What the relaxed density matrices get wrong

Example 1: the sulfite ion, in the valence orbitals of 6-31G

The sulfite ion (O₃S²⁻, SMILES O=S([O-])[O-], with its heavy atoms numbered from the left). Its nuclei are fixed at these points, in Å:
O1 −0.73 −0.219 −1.264
S 0 0.328 0
O3 −0.73 −0.219 1.264
O4 1.46 −0.219 0
We keep 26 electrons in 16 localized RHF/6-31G valence orbitals, freeze 16 core electrons and leave out everything beyond the span of the intrinsic atomic orbitals (built on a minimal ANO-RCC basis). Filled in Hartree–Fock: 1 = s(O1), 2 = p(O1), 3 = p′(O1), 4 = σ(O1–S), 5 = sp(S), 6 = σ(S–O3), 7 = σ(S–O4), 8 = s(O3), 9 = p(O3), 10 = p′(O3), 11 = s(O4), 12 = pz(O4), 13 = p(O4). Empty: 14 = σ*(O1–S), 15 = σ*(S–O3), 16 = σ*(S–O4).

H is the Hamiltonian in these orbitals, defined by its integrals rounded to doubles, and E₀ is its lowest singlet energy, in this finite basis and not the continuum. Energies are in millihartree, measured from the Hartree–Fock energy, rounded to −621.61893 hartree. Hartree–Fock means the solution that our iterations reach, which need not be the lowest. Bounds are proved, rounding errors included, and other numbers are only computed. The bounds are rounded outwards, and the windows between them come from the printed numbers. A solve can stop short of its optimum, usually by under 0.1 millihartree, so two solves of the same program can differ slightly.

A lower bound L comes from a semidefinite program that writes H − L as a sum of squares, plus terms that vanish at this electron number and spin. The P, Q and G conditions supply the squares O†O in which O is a sum of terms a_p a_q (P), of terms a†_p a†_q (Q), or of terms a†_p a_q and a constant (G). The T2′ condition supplies (C + u)†(C + u) + (C + v)(C + v)†, whose three-body parts cancel. Here C is a sum of cubic terms a†_p a_q a_r, and u and v are sums of single annihilators. The T1 condition supplies C†C + CC† with C a sum of terms a_p a_q a_r. For a singlet, T1 and T2′ each split by the spin of C, into a doublet and a quartet part. The quartet part of T2′ has no u or v, so it is plain T2. The dual program minimizes the energy over one- and two-electron density matrices that give the vanishing terms a zero mean and no allowed square a negative one. No real state need have these relaxed density matrices. A square's mean is a quadratic form in its coefficients, so each condition says that this form's matrix has no negative eigenvalue. To write it, we normal-order the terms with respect to Hartree–Fock, and count distinct products of spin-orbital operators as orthonormal.

An upper bound comes from a trial state, for which we try two or more choices of orbitals and starting point, suggested by a rough solve with the whole T2′ doublet, and keep the most promising. Apart from the bound, we compute the state's second-order perturbation correction, from a random sample of its terms if there are too many to sum. After the rough solve, each solve starts near the trial state's density matrices or from an earlier solution, so a relaxed value that hardly affects the lower bound can stay too close to the trial state's.

A selected-CI trial state of about 240,000 determinants in natural orbitals gives E₀ ≤ −102.6, and second-order perturbation theory would lower its energy by less than 0.01. In the tables of lower bounds, each row adds its own conditions to P, Q and G. T2′ there means its doublet part. Some rows restrict the index triples pqr of C, but not u and v. Occupied means filled in Hartree–Fock. Before the bound comes the lowest eigenvalue of the added matrix at the relaxed density matrices of P, Q and G, in thousandths. A negative eigenvalue is a violation, and any above −0.05 is shown as 0.
conditions | T2′ triples | lowest eigenvalue | E₀ ≥ | window
(a) P, Q and G alone | 0 | – | −111.0 | 8.4
(b) T1 | – | −2.7 | −110.3 | 7.7
(c) T2′ with p empty and q and r occupied, or the reverse | 624 | −2.3 | −109.7 | 7.1
(d) T2′ with at least two indices occupied | 3718 | −4.1 | −105.7 | 3.1
(e) T2′ in full | 4096 | −7.0 | −103.3 | 0.7

To see how each relaxation gets below the truth, we compare its density matrices with the trial state's, which are themselves only approximate. Write H as its Hartree–Fock energy plus the Fock operator and the repulsion, both normal-ordered with respect to Hartree–Fock. The class (pq|rs) holds the repulsion's terms that move one electron from q to p and another from s to r, and their adjoints, where f is a filled spin orbital and e an empty one. These are their means.
part of H | trial state | (a) | (b) | (c) | (d) | (e)
Fock operator | 144.3 | 163.5 | 163.1 | 164.2 | 155.5 | 146.7
(fe|fe), double excitations | −195.7 | −213.4 | −212.3 | −210.3 | −202.6 | −197.0
(fe|ef), exchange between a hole and a particle | 34.9 | 38.8 | 38.8 | 39.4 | 37.3 | 35.1
(ff|ee), attraction between a hole and a particle | −142.4 | −191.9 | −191.0 | −187.8 | −158.0 | −146.7
(ff|ff), scattering of two holes | 44.8 | 63.7 | 63.1 | 62.0 | 50.1 | 46.1
(ee|ee), scattering of two particles | 35.1 | 54.9 | 55.5 | 52.7 | 39.6 | 36.5
(ff|fe), a hole making a particle–hole pair | −18.4 | −19.7 | −20.0 | −22.1 | −20.4 | −18.6
(ee|fe), a particle making a particle–hole pair | −5.2 | −6.8 | −7.4 | −7.9 | −7.2 | −5.4
total, before rounding | −102.7 | −110.9 | −110.3 | −109.7 | −105.7 | −103.2

The Fock operator charges for moving electrons. These are the changes in occupation from Hartree–Fock, in thousandths, for some of the orbitals.
orbital | trial state | (a) | (b) | (c) | (d) | (e)
1 s(O1) | −3.2 | −3.8 | −3.7 | −3.7 | −3.4 | −3.3
2 p(O1) | −12 | −14 | −15 | −14 | −13 | −13
3 p′(O1) | −9 | −10 | −10 | −10 | −10 | −9
4 σ(O1–S) | −24 | −26 | −25 | −26 | −25 | −24
5 sp(S) | −10 | −13 | −12 | −12 | −12 | −10
6 σ(S–O3) | −24 | −26 | −25 | −26 | −25 | −24
14 σ*(O1–S) | 51 | 58 | 58 | 58 | 55 | 52
15 σ*(S–O3) | 51 | 58 | 58 | 58 | 55 | 52

Next we sort the amplitudes ⟨a†_a↑ a†_b↓ a_j↓ a_i↑⟩ of the double excitations by their size in the trial state. The entries are the sums of their squares, in thousandths.
size (leaving out those under 0.0003) | number | trial state | (a) | (b) | (c) | (d) | (e)
over 0.03 | 3 | 17.7 | 20.3 | 20.4 | 19.3 | 18.4 | 17.8
0.01 to 0.03 | 84 | 22.1 | 25.5 | 25.1 | 26.4 | 23.9 | 22.4
0.003 to 0.01 | 336 | 10.1 | 15.7 | 15.0 | 13.6 | 11.4 | 10.3
0.001 to 0.003 | 524 | 1.91 | 4.59 | 3.94 | 3.31 | 2.27 | 1.95
0.0003 to 0.001 | 304 | 0.15 | 0.94 | 0.58 | 0.36 | 0.19 | 0.15

Last, in each class, some of the single means that P, Q and G get most wrong, if any is wrong by over 0.5 thousandths. Each is of a†_p↑ a†_r↓ a_s↓ a_q↑, normal-ordered and in thousandths, and comes after its coefficient (pq|rs) in H.

Double excitations:
p,q,r,s | (pq|rs) | trial state | (a) | (b) | (c) | (d) | (e)
4,15,7,15: σ(O1–S), σ*(S–O3), σ(S–O4), σ*(S–O3) | 4 | −1.7 | −10.1 | −5.9 | −4.6 | −2.4 | −1.8
6,15,4,14: σ(S–O3), σ*(S–O3), σ(O1–S), σ*(O1–S) | −18 | 7.5 | 12.5 | 11.0 | 10.3 | 8.6 | 7.7
7,15,6,16: σ(S–O4), σ*(S–O3), σ(S–O3), σ*(S–O4) | 8 | −4.9 | −14.3 | −11.9 | −10.0 | −6.5 | −5.0
7,16,7,16: σ(S–O4), σ*(S–O4), σ(S–O4), σ*(S–O4) | 148 | −76.9 | −82.3 | −82.6 | −80.3 | −78.4 | −77.1
9,15,9,15: p(O3), σ*(S–O3), p(O3), σ*(S–O3) | 22 | −15.2 | −21.5 | −21.0 | −21.5 | −17.0 | −15.4
10,15,10,15: p′(O3), σ*(S–O3), p′(O3), σ*(S–O3) | 22 | −15.8 | −22.7 | −21.9 | −22.6 | −18.6 | −16.1

Exchange between a hole and a particle:
p,q,r,s | (pq|rs) | trial state | (a) | (b) | (c) | (d) | (e)
14,4,7,16: σ*(O1–S), σ(O1–S), σ(S–O4), σ*(S–O4) | −18 | 0.2 | 1.1 | 0.9 | 0.7 | 0.4 | 0.2

Attraction between a hole and a particle:
p,q,r,s | (pq|rs) | trial state | (a) | (b) | (c) | (d) | (e)
4,7,16,14: σ(O1–S), σ(S–O4), σ*(S–O4), σ*(O1–S) | −11 | 0.7 | 2.5 | 2.1 | 1.7 | 1.0 | 0.8
5,5,14,14: sp(S), sp(S), σ*(O1–S), σ*(O1–S) | 387 | −1.5 | −2.9 | −2.9 | −2.9 | −1.8 | −1.6
6,6,14,14: σ(S–O3), σ(S–O3), σ*(O1–S), σ*(O1–S) | 364 | −1.5 | −2.7 | −2.7 | −2.4 | −1.8 | −1.6
7,7,16,16: σ(S–O4), σ(S–O4), σ*(S–O4), σ*(S–O4) | 583 | −8.0 | −9.6 | −9.3 | −9.3 | −8.4 | −8.2

Scattering of two holes:
p,q,r,s | (pq|rs) | trial state | (a) | (b) | (c) | (d) | (e)
5,5,5,5: sp(S), sp(S), sp(S), sp(S) | 614 | 2.1 | 3.4 | 3.1 | 3.2 | 2.6 | 2.2
7,7,7,7: σ(S–O4), σ(S–O4), σ(S–O4), σ(S–O4) | 732 | 6.6 | 7.6 | 7.6 | 7.3 | 6.9 | 6.7
10,6,10,6: p′(O3), σ(S–O3), p′(O3), σ(S–O3) | 46 | 1.4 | 2.1 | 2.1 | 2.1 | 1.7 | 1.4
12,7,12,7: pz(O4), σ(S–O4), pz(O4), σ(S–O4) | 47 | 1.4 | 2.1 | 2.1 | 2.1 | 1.6 | 1.4

Scattering of two particles:
p,q,r,s | (pq|rs) | trial state | (a) | (b) | (c) | (d) | (e)
14,14,16,16: σ*(O1–S), σ*(O1–S), σ*(S–O4), σ*(S–O4) | 370 | 4.3 | 8.3 | 8.1 | 7.9 | 5.6 | 4.6
15,15,15,15: σ*(S–O3), σ*(S–O3), σ*(S–O3), σ*(S–O3) | 517 | 12.0 | 14.0 | 15.4 | 13.7 | 12.1 | 12.2

A particle making a particle–hole pair:
p,q,r,s | (pq|rs) | trial state | (a) | (b) | (c) | (d) | (e)
7,14,16,14: σ(S–O4), σ*(O1–S), σ*(S–O4), σ*(O1–S) | 12 | −0.1 | −1.0 | −0.6 | −1.1 | −1.0 | −0.1
15,4,15,14: σ*(S–O3), σ(O1–S), σ*(S–O3), σ*(O1–S) | −12 | 0.1 | 1.0 | 0.6 | 1.1 | 1.0 | 0.1
16,2,16,16: σ*(S–O4), p(O1), σ*(S–O4), σ*(S–O4) | 25 | −0.6 | −1.1 | −1.1 | −1.0 | −0.9 | −0.6

With P, Q and G alone, 14 of the 20 errors here that have a nonzero coefficient lower the energy. Over whole classes, that relaxation's errors are 19.2 in the Fock operator, −17.7 in the double excitations, 3.9 in the exchange, −49.5 + 18.9 + 19.8 = −10.8 in the attraction and scattering together, and −1.3 − 1.6 = −2.9 in the last two classes.

Example 2: the molecule C₄H₄O (SMILES C=C=C=CO) with its C3–C4 bond stretched to 2.30 Å, in the valence orbitals of 6-31G

The definitions and methods carry over from above, with every symbol now referring to this example.

The molecule C₄H₄O (SMILES C=C=C=CO, with its heavy atoms numbered from the left), with its C3–C4 bond stretched from 1.32 to 2.30 Å. Its nuclei are fixed at these points, in Å:
C1 −0.258 −2.973 0
C2 −0.031 −1.686 0
C3 0.222 −0.454 0
C4 0.6 1.815 0
O −0.356 2.778 0
H6 −1.261 −3.366 0
H7 0.55 −3.686 0
H8 1.595 2.238 0
H9 −1.233 2.373 0
We keep 26 electrons in 24 localized RHF/6-31G valence orbitals, freeze 10 core electrons and leave out everything beyond the span of the intrinsic atomic orbitals (built on a minimal ANO-RCC basis). Filled in Hartree–Fock: 1 = σ(C1–C2), 2 = πz(C1–C2–C3), 3 = σ(C1–H6), 4 = σ(C1–H7), 5 = σ(C2–C3), 6 = π(C2–C3), 7 = σ(C3–C4), 8 = πz(C3–C4), 9 = σ(C4–O), 10 = σ(C4–H8), 11 = sp(O), 12 = pz(O), 13 = σ(O–H9). Empty: 14 = πz*(C1–C2), 15 = σ*(C1–C2), 16 = σ*(C1–H6), 17 = σ*(C1–H7), 18 = σ*(C2–C3), 19 = π*(C2–C3), 20 = σ*(C3–C4), 21 = πz*(C3–C4), 22 = σ*(C4–O), 23 = σ*(C4–H8), 24 = σ*(O–H9).

Energies are in millihartree, measured from the Hartree–Fock energy, rounded to −228.13126 hartree.

A selected-CI trial state of about 2 million determinants in natural orbitals gives E₀ ≤ −431.4, and second-order perturbation theory would lower its energy by 4.7.
conditions | T2′ triples | lowest eigenvalue | E₀ ≥ | window
(a) P, Q and G alone | 0 | – | −571.3 | 139.9
(b) T2 quartet | – | −34.7 | −521.2 | 89.8
(c) T2′ with a repeated index | 1680 | −27.0 | −542.1 | 110.7
(d) T2′ with q or r occupied | 10920 | −74.2 | −468.1 | 36.7
(e) T2′ in full | 13824 | −97.3 | −446.1 | 14.7

part of H | trial state | (a) | (b) | (c) | (d) | (e)
Fock operator | 659.1 | 868.9 | 835.8 | 836.3 | 764.1 | 719.8
(fe|fe), double excitations | −636.2 | −873.8 | −787.0 | −839.6 | −692.9 | −666.0
(fe|ef), exchange between a hole and a particle | 233.1 | 334.5 | 298.8 | 324.6 | 263.0 | 244.8
(ff|ee), attraction between a hole and a particle | −1094.9 | −2077.5 | −1812.8 | −1837.0 | −1372.2 | −1190.5
(ff|ff), scattering of two holes | 300.7 | 706.8 | 580.5 | 591.2 | 396.9 | 326.0
(ee|ee), scattering of two particles | 307.1 | 712.4 | 596.8 | 604.2 | 396.3 | 332.8
(ff|fe), a hole making a particle–hole pair | −109.0 | −121.7 | −114.8 | −111.9 | −115.2 | −113.1
(ee|fe), a particle making a particle–hole pair | −91.5 | −121.1 | −118.6 | −109.7 | −106.9 | −99.7
total, before rounding | −431.5 | −571.5 | −521.3 | −541.9 | −466.9 | −446.0
A total can fall slightly below its proved lower bound, as the relaxed density matrices aren't fully converged.

These are the changes in occupation from Hartree–Fock, in thousandths, for some of the orbitals.
orbital | trial state | (a) | (b) | (c) | (d) | (e)
1 σ(C1–C2) | −19 | −30 | −29 | −30 | −21 | −21
2 πz(C1–C2–C3) | −95 | −124 | −119 | −121 | −101 | −105
3 σ(C1–H6) | −22 | −35 | −35 | −34 | −25 | −25
5 σ(C2–C3) | −26 | −35 | −34 | −36 | −28 | −29
6 π(C2–C3) | −85 | −138 | −132 | −132 | −96 | −95
7 σ(C3–C4) | −250 | −226 | −248 | −234 | −252 | −261
8 πz(C3–C4) | −541 | −608 | −588 | −585 | −638 | −553
9 σ(C4–O) | −26 | −37 | −34 | −35 | −29 | −29
10 σ(C4–H8) | −24 | −39 | −37 | −37 | −28 | −28
11 sp(O) | −8 | −17 | −15 | −16 | −10 | −10
12 pz(O) | −74 | −116 | −104 | −110 | −106 | −81
13 σ(O–H9) | −22 | −29 | −27 | −28 | −24 | −24
14 πz*(C1–C2) | 298 | 298 | 316 | 300 | 302 | 301
15 σ*(C1–C2) | 18 | 30 | 26 | 27 | 24 | 20
16 σ*(C1–H6) | 22 | 34 | 32 | 32 | 28 | 25
19 π*(C2–C3) | 85 | 109 | 111 | 110 | 105 | 95
20 σ*(C3–C4) | 222 | 366 | 321 | 347 | 310 | 260
21 πz*(C3–C4) | 406 | 356 | 385 | 358 | 393 | 399
22 σ*(C4–O) | 64 | 110 | 98 | 104 | 91 | 75
23 σ*(C4–H8) | 35 | 67 | 55 | 58 | 51 | 42
24 σ*(O–H9) | 23 | 36 | 34 | 35 | 29 | 25

Next we sort the amplitudes ⟨a†_a↑ a†_b↓ a_j↓ a_i↑⟩ of the double excitations by their size in the trial state.
size (leaving out those under 0.0003) | number | trial state | (a) | (b) | (c) | (d) | (e)
over 0.03 | 48 | 221 | 258 | 242 | 247 | 212 | 218
0.01 to 0.03 | 165 | 45.2 | 88.8 | 72.4 | 83.6 | 53.8 | 49.2
0.003 to 0.01 | 510 | 15.8 | 74.5 | 43.5 | 55.2 | 23.9 | 18.6
0.001 to 0.003 | 915 | 3.19 | 29.0 | 14.8 | 22.9 | 5.82 | 3.99
0.0003 to 0.001 | 1750 | 0.61 | 13 | 5.1 | 9.8 | 1.3 | 0.82

Last, in each class, some of the single means that P, Q and G get most wrong.

Double excitations:
p,q,r,s | (pq|rs) | trial state | (a) | (b) | (c) | (d) | (e)
2,14,2,14: πz(C1–C2–C3), πz*(C1–C2), πz(C1–C2–C3), πz*(C1–C2) | 118 | −92.2 | −119.4 | −110.9 | −111.3 | −101.8 | −95.8
5,18,5,18: σ(C2–C3), σ*(C2–C3), σ(C2–C3), σ*(C2–C3) | 143 | −42.4 | −69.8 | −56.0 | −59.4 | −48.0 | −44.9
7,19,7,19: σ(C3–C4), π*(C2–C3), σ(C3–C4), π*(C2–C3) | 41 | −13.0 | −58.8 | −39.6 | −35.3 | −21.5 | −17.2
7,20,8,21: σ(C3–C4), σ*(C3–C4), πz(C3–C4), πz*(C3–C4) | 76 | −79.0 | −115.5 | −106.0 | −119.1 | −89.9 | −85.6
8,21,8,21: πz(C3–C4), πz*(C3–C4), πz(C3–C4), πz*(C3–C4) | 90 | −162.8 | −129.2 | −141.8 | −129.5 | −137.8 | −151.8

Exchange between a hole and a particle:
p,q,r,s | (pq|rs) | trial state | (a) | (b) | (c) | (d) | (e)
6,20,20,6: π(C2–C3), σ*(C3–C4), σ*(C3–C4), π(C2–C3) | 6 | 0.2 | 10.9 | 5.7 | 8.3 | 0.8 | 1.0
8,14,20,7: πz(C3–C4), πz*(C1–C2), σ*(C3–C4), σ(C3–C4) | −26 | 15.5 | 3.3 | 8.3 | 5.9 | 12.1 | 14.2
8,21,20,7: πz(C3–C4), πz*(C3–C4), σ*(C3–C4), σ(C3–C4) | 76 | −12.4 | 7.0 | 1.3 | 6.2 | −9.3 | −11.5
20,8,8,20: σ*(C3–C4), πz(C3–C4), πz(C3–C4), σ*(C3–C4) | 22 | −11.1 | −21.1 | −16.5 | −14.1 | −14.0 | −11.9

Attraction between a hole and a particle:
p,q,r,s | (pq|rs) | trial state | (a) | (b) | (c) | (d) | (e)
8,8,20,20: πz(C3–C4), πz(C3–C4), σ*(C3–C4), σ*(C3–C4) | 435 | −44.0 | −79.0 | −73.3 | −79.5 | −79.1 | −52.2
19,19,7,7: π*(C2–C3), π*(C2–C3), σ(C3–C4), σ(C3–C4) | 390 | −7.4 | −29.2 | −20.5 | −22.7 | −12.0 | −8.5

Scattering of two holes:
p,q,r,s | (pq|rs) | trial state | (a) | (b) | (c) | (d) | (e)
7,8,8,7: σ(C3–C4), πz(C3–C4), πz(C3–C4), σ(C3–C4) | 24 | 35.8 | 53.3 | 41.5 | 45.0 | 40.2 | 39.6
8,8,8,8: πz(C3–C4), πz(C3–C4), πz(C3–C4), πz(C3–C4) | 412 | 120.9 | 100.2 | 122.6 | 112.3 | 154.2 | 118.1

Scattering of two particles:
p,q,r,s | (pq|rs) | trial state | (a) | (b) | (c) | (d) | (e)
19,19,19,19: π*(C2–C3), π*(C2–C3), π*(C2–C3), π*(C2–C3) | 516 | 22.9 | 38.7 | 29.6 | 34.3 | 25.8 | 23.8
20,20,21,21: σ*(C3–C4), σ*(C3–C4), πz*(C3–C4), πz*(C3–C4) | 347 | 41.6 | 58.1 | 58.4 | 59.0 | 49.8 | 45.9
21,14,21,21: πz*(C3–C4), πz*(C1–C2), πz*(C3–C4), πz*(C3–C4) | 24 | −43.3 | −27.3 | −34.0 | −27.6 | −38.0 | −38.4

A hole making a particle–hole pair:
p,q,r,s | (pq|rs) | trial state | (a) | (b) | (c) | (d) | (e)
2,20,7,8: πz(C1–C2–C3), σ*(C3–C4), σ(C3–C4), πz(C3–C4) | 4 | 0.4 | −15.2 | −7.6 | −13.4 | −3.3 | −1.1
8,8,14,8: πz(C3–C4), πz(C3–C4), πz*(C1–C2), πz(C3–C4) | 68 | −60.3 | −39.7 | −49.7 | −43.9 | −52.4 | −55.6
8,8,21,8: πz(C3–C4), πz(C3–C4), πz*(C3–C4), πz(C3–C4) | −78 | 80.8 | 57.5 | 67.7 | 56.1 | 69.3 | 74.5

A particle making a particle–hole pair:
p,q,r,s | (pq|rs) | trial state | (a) | (b) | (c) | (d) | (e)
7,20,20,20: σ(C3–C4), σ*(C3–C4), σ*(C3–C4), σ*(C3–C4) | −73 | 31.7 | 15.0 | 25.3 | 18.3 | 31.4 | 30.2
8,14,20,20: πz(C3–C4), πz*(C1–C2), σ*(C3–C4), σ*(C3–C4) | 80 | −12.1 | −28.4 | −19.3 | −23.1 | −16.4 | −16.1
21,21,21,8: πz*(C3–C4), πz*(C3–C4), πz*(C3–C4), πz(C3–C4) | 67 | −57.7 | −44.6 | −49.1 | −42.4 | −49.3 | −52.8

With P, Q and G alone, 10 of the 22 errors here that have a nonzero coefficient lower the energy. Over whole classes, that relaxation's errors are 209.8 in the Fock operator, −237.6 in the double excitations, 101.4 in the exchange, −982.6 + 406.1 + 405.3 = −171.2 in the attraction and scattering together, and −12.7 − 29.6 = −42.3 in the last two classes.

Example 3: oxamide with its C2–C4 bond stretched to 2.15 Å, in the valence orbitals of 6-31G

The definitions and methods carry over from above, with every symbol now referring to this example.

Oxamide (C₂H₄N₂O₂, SMILES NC(=O)C(N)=O, with its heavy atoms numbered from the left), with its C2–C4 bond stretched from 1.54 to 2.15 Å. Its nuclei are fixed at these points, in Å:
N1 −0.714 −1.87 0
C2 0.323 −1.025 0
O3 1.499 −1.327 0
C4 −0.323 1.025 0
N5 0.714 1.87 0
O6 −1.499 1.327 0
H7 −1.64 −1.47 0
H8 −0.583 −2.867 0
H9 0.583 2.867 0
H10 1.64 1.47 0
We keep 34 electrons in 28 localized RHF/6-31G valence orbitals, freeze 12 core electrons and leave out everything beyond the span of the intrinsic atomic orbitals (built on a minimal ANO-RCC basis). Filled in Hartree–Fock: 1 = pz(N1), 2 = σ(N1–C2), 3 = σ(N1–H7), 4 = σ(N1–H8), 5 = σ(C2–O3), 6 = πz(C2–O3), 7 = σ(C2–C4), 8 = sp(O3), 9 = p(O3), 10 = σ(C4–N5), 11 = σ(C4–O6), 12 = πz(C4–O6), 13 = pz(N5), 14 = σ(N5–H9), 15 = σ(N5–H10), 16 = sp(O6), 17 = p(O6). Empty: 18 = σ*(N1–C2), 19 = πz*(N1–C2–O3), 20 = σ*(N1–H7), 21 = σ*(N1–H8), 22 = σ*(C2–O3), 23 = σ*(C2–C4), 24 = σ*(C4–N5), 25 = πz*(N5–C4–O6), 26 = σ*(C4–O6), 27 = σ*(N5–H9), 28 = σ*(N5–H10).

Energies are in millihartree, measured from the Hartree–Fock energy, rounded to −336.48758 hartree.

We use the doublet part of T2′, in which C has spin ½ and is a sum of terms E_pq a_r, where E_pq = a†_p↑ a_q↑ + a†_p↓ a_q↓.

A selected-CI trial state of about 2 million determinants in localized orbitals gives E₀ ≤ −368.3, and second-order perturbation theory would lower its energy by 2.5.
conditions | T2′ triples | lowest eigenvalue | E₀ ≥ | window
(a) P, Q and G alone | 0 | – | −482.5 | 114.2
(b) T2′ with q and r occupied | 8092 | −23.5 | −437.6 | 69.3
(c) T2′ in full | 21952 | −58.1 | −375.7 | 7.4

part of H | trial state | (a) | (b) | (c)
Fock operator | 462.2 | 663.3 | 641.3 | 495.5
(fe|fe), double excitations | −699.6 | −928.5 | −824.8 | −719.2
(fe|ef), exchange between a hole and a particle | 150.9 | 229.8 | 214.7 | 158.0
(ff|ee), attraction between a hole and a particle | −520.1 | −1486.7 | −1338.6 | −563.0
(ff|ff), scattering of two holes | 153.3 | 573.9 | 492.2 | 164.0
(ee|ee), scattering of two particles | 139.5 | 551.2 | 498.8 | 150.7
(ff|fe), a hole making a particle–hole pair | −43.4 | −60.1 | −53.7 | −47.4
(ee|fe), a particle making a particle–hole pair | −11.2 | −25.3 | −67.5 | −14.3
total, before rounding | −368.3 | −482.4 | −437.5 | −375.7

These are the changes in occupation from Hartree–Fock, in thousandths, for some of the orbitals.
orbital | trial state | (a) | (b) | (c)
1 pz(N1) | −21 | −46 | −45 | −25
2 σ(N1–C2) | −21 | −31 | −26 | −23
3 σ(N1–H7) | −21 | −28 | −24 | −22
5 σ(C2–O3) | −20 | −25 | −22 | −21
6 πz(C2–O3) | −50 | −66 | −63 | −53
7 σ(C2–C4) | −81 | −99 | −118 | −85
8 sp(O3) | −4.7 | −8.2 | −6.6 | −5.4
9 p(O3) | −26 | −46 | −58 | −30
10 σ(C4–N5) | −21 | −31 | −26 | −23
18 σ*(N1–C2) | 25 | 35 | 38 | 27
19 πz*(N1–C2–O3) | 72 | 113 | 111 | 78
20 σ*(N1–H7) | 22 | 32 | 32 | 23
21 σ*(N1–H8) | 22 | 35 | 32 | 23
22 σ*(C2–O3) | 24 | 32 | 33 | 26
23 σ*(C2–C4) | 120 | 161 | 167 | 129
24 σ*(C4–N5) | 25 | 35 | 38 | 27

Next we sort the amplitudes ⟨a†_a↑ a†_b↓ a_j↓ a_i↑⟩ of the double excitations by their size in the trial state.
size (leaving out those under 0.0003) | number | trial state | (a) | (b) | (c)
over 0.03 | 31 | 121 | 167 | 153 | 124
0.01 to 0.03 | 112 | 26.5 | 58.7 | 40.8 | 28.6
0.003 to 0.01 | 598 | 18.3 | 80.2 | 38.3 | 20.9
0.001 to 0.003 | 1322 | 4.52 | 45.4 | 14.3 | 5.71
0.0003 to 0.001 | 2702 | 0.94 | 16 | 3.0 | 1.4

Last, in each class, some of the single means that P, Q and G get most wrong.

Double excitations:
p,q,r,s | (pq|rs) | trial state | (a) | (b) | (c)
1,19,1,19: pz(N1), πz*(N1–C2–O3), pz(N1), πz*(N1–C2–O3) | 71 | −53.6 | −74.4 | −78.9 | −55.4
1,21,1,21: pz(N1), σ*(N1–H8), pz(N1), σ*(N1–H8) | 21 | −11.3 | −31.6 | −18.9 | −12.2
3,18,3,21: σ(N1–H7), σ*(N1–C2), σ(N1–H7), σ*(N1–H8) | −16 | 5.0 | 27.5 | 13.0 | 5.3
7,19,7,19: σ(C2–C4), πz*(N1–C2–O3), σ(C2–C4), πz*(N1–C2–O3) | 24 | −13.7 | −32.6 | −29.1 | −15.3
10,24,10,24: σ(C4–N5), σ*(C4–N5), σ(C4–N5), σ*(C4–N5) | 162 | −59.3 | −79.2 | −70.4 | −60.2
10,27,10,28: σ(C4–N5), σ*(N5–H9), σ(C4–N5), σ*(N5–H10) | −15 | 4.9 | 27.2 | 14.9 | 5.6
13,28,13,28: pz(N5), σ*(N5–H10), pz(N5), σ*(N5–H10) | 21 | −11.1 | −29.8 | −18.5 | −12.0
14,24,14,28: σ(N5–H9), σ*(C4–N5), σ(N5–H9), σ*(N5–H10) | 17 | −5.3 | −28.9 | −13.5 | −5.7

Exchange between a hole and a particle:
p,q,r,s | (pq|rs) | trial state | (a) | (b) | (c)
2,22,19,6: σ(N1–C2), σ*(C2–O3), πz*(N1–C2–O3), πz(C2–O3) | 11 | 1.7 | 4.5 | 3.6 | 1.8
12,25,23,17: πz(C4–O6), πz*(N5–C4–O6), σ*(C2–C4), p(O6) | −56 | −8.5 | −11.3 | −10.5 | −8.8
13,25,25,13: pz(N5), πz*(N5–C4–O6), πz*(N5–C4–O6), pz(N5) | 71 | 5.1 | 8.9 | 9.1 | 5.7
17,23,23,17: p(O6), σ*(C2–C4), σ*(C2–C4), p(O6) | 45 | 5.1 | 7.9 | 10.6 | 5.6

Attraction between a hole and a particle:
p,q,r,s | (pq|rs) | trial state | (a) | (b) | (c)
1,1,19,19: pz(N1), pz(N1), πz*(N1–C2–O3), πz*(N1–C2–O3) | 380 | −4.2 | −13.0 | −12.2 | −4.8
7,7,19,19: σ(C2–C4), σ(C2–C4), πz*(N1–C2–O3), πz*(N1–C2–O3) | 376 | −2.8 | −18.0 | −16.5 | −3.3
7,7,23,23: σ(C2–C4), σ(C2–C4), σ*(C2–C4), σ*(C2–C4) | 504 | −33.1 | −44.7 | −46.2 | −34.7

Scattering of two holes:
p,q,r,s | (pq|rs) | trial state | (a) | (b) | (c)
7,7,7,7: σ(C2–C4), σ(C2–C4), σ(C2–C4), σ(C2–C4) | 551 | 28.6 | 41.0 | 41.4 | 29.0
13,13,13,13: pz(N5), pz(N5), pz(N5), pz(N5) | 594 | 4.1 | 12.9 | 9.6 | 4.5

Scattering of two particles:
p,q,r,s | (pq|rs) | trial state | (a) | (b) | (c)
23,23,25,25: σ*(C2–C4), σ*(C2–C4), πz*(N5–C4–O6), πz*(N5–C4–O6) | 385 | 5.6 | 16.8 | 18.0 | 6.1
25,25,25,25: πz*(N5–C4–O6), πz*(N5–C4–O6), πz*(N5–C4–O6), πz*(N5–C4–O6) | 531 | 18.0 | 30.0 | 30.6 | 19.1

A hole making a particle–hole pair:
p,q,r,s | (pq|rs) | trial state | (a) | (b) | (c)
6,19,9,9: πz(C2–O3), πz*(N1–C2–O3), p(O3), p(O3) | 138 | −2.9 | −5.2 | −5.7 | −3.4
11,12,14,19: σ(C4–O6), πz(C4–O6), σ(N5–H9), πz*(N1–C2–O3) | 0 | 0.0 | −2.5 | 0.0 | 0.0
13,13,13,25: pz(N5), pz(N5), pz(N5), πz*(N5–C4–O6) | 99 | −2.5 | −5.4 | −4.9 | −2.9
17,17,17,23: p(O6), p(O6), p(O6), σ*(C2–C4) | −108 | 2.3 | 4.7 | 4.5 | 2.7

A particle making a particle–hole pair:
p,q,r,s | (pq|rs) | trial state | (a) | (b) | (c)
7,23,19,25: σ(C2–C4), σ*(C2–C4), πz*(N1–C2–O3), πz*(N5–C4–O6) | 0 | 0.4 | 4.6 | 1.6 | 0.6
7,25,23,25: σ(C2–C4), πz*(N5–C4–O6), σ*(C2–C4), πz*(N5–C4–O6) | −22 | 0.6 | 5.5 | 7.2 | 1.0

With P, Q and G alone, 15 of the 23 errors here that have a nonzero coefficient lower the energy. Over whole classes, that relaxation's errors are 201.1 in the Fock operator, −228.9 in the double excitations, 78.9 in the exchange, −966.6 + 420.6 + 411.7 = −134.3 in the attraction and scattering together, and −16.7 − 14.1 = −30.8 in the last two classes.